Uncertainty principles compared for a Coulomb-plus-quadratic potential in three dimensions

A particle in three dimensions has H = −∇² + V with V = r²/2 − 2/r (ħ²/2m = 1). E₀ is its lowest energy with angular momentum ℓ = 1. Find which inequalities for the kinetic energy T bound E₀, and how well.

Bounds are rounded outwards (lower ones down, upper ones up). Gaps and percentages come from the rounded numbers as printed.

Writing ψ = rYf(r), with Y a spherical harmonic, makes f a radial function in 5 dimensions, with ∇²f = f″ + 4f′/r and weight r⁴.

The radial field r^q has divergence (q + 4)r^(q − 1), so Cauchy–Schwarz gives 4T⟨r^(2q)⟩ ≥ (q + 4)²⟨r^(q − 1)⟩². The power means ⟨r^k⟩^(1/k) grow with k.

Hardy, q = −1. T ≥ (9/4)⟨1/r²⟩, so H ≥ U = r²/2 − 2/r + 9/(4r²), and
  r²(U − 3/5) = r⁴/2 − 3r²/5 − 2r + 9/4 = (r − 6/5)²(r²/2 + 6r/5 + 39/25) + 2r/125 + 9/2500 ≥ 0
gives E₀ ≥ 3/5 = 0.6.

Coulomb, q = 0. With s = 1/⟨1/r⟩, T ≥ 4/s², while ⟨r²⟩ ≥ s² and ⟨1/r⟩ = 1/s. So ⟨H⟩ ≥ F = s²/2 − 2/s + 4/s², and
  s²(F − 14/9) = s⁴/2 − 14s²/9 − 2s + 4 = (1/2)(s² − 9/4)² + (25/36)(s − 36/25)² + 23/800 ≥ 0
gives E₀ ≥ 14/9 > 1.555.

Heisenberg, q = 1. With s = √⟨r²⟩, T ≥ 25/(4s²). But ⟨1/r⟩ ≥ 1/s points the wrong way for −2/r, so the minimum of s²/2 − 2/s + 25/(4s²), about 2.429, is not shown to be a bound. Numerically it lies above E₀.

Sharing T. A share α holds off the attraction, as αT − 2⟨1/r⟩ ≥ −1/(4α) by q = 0, and the rest uses q = 1, with s = √⟨r²⟩ and T ≥ 25/(4s²). The best share is near 0.34. For α = 1/3 the rest is at least F = s²/2 + 25/(6s²), and
  s²(F − 23/8) = s⁴/2 − 23s²/8 + 25/6 = (1/2)(s² − 23/8)² + 13/384 ≥ 0
gives E₀ ≥ −3/4 + 23/8 = 17/8 = 2.125.

Upper bound. The mean energy of any trial state is at least E₀. The state f = e^(−a²r²/2) has ⟨rⁿ⁺²⟩/⟨rⁿ⟩ = (n + 5)/(2a²) and ⟨r⟩ = 8/(3√π·a), and kinetic energy 5a²/2. So ⟨H⟩ = 5a²/2 + 5/(4a²) − 8a/(3√π), which has a minimum near a = 0.928, and a = 9/10 gives E₀ ≤ 81/40 + 125/81 − 12/(5√π) < 2.215.

So 2.125 ≤ E₀ ≤ 2.215, a gap of 4.1% of the kinetic energy (2.17). Numerically (uncertified) E₀ ≈ 2.1917. On the same scale the lower bounds 0.600, 1.555 and 2.125 miss it by 73%, 29% and 3.1%, and the upper by 1.1%.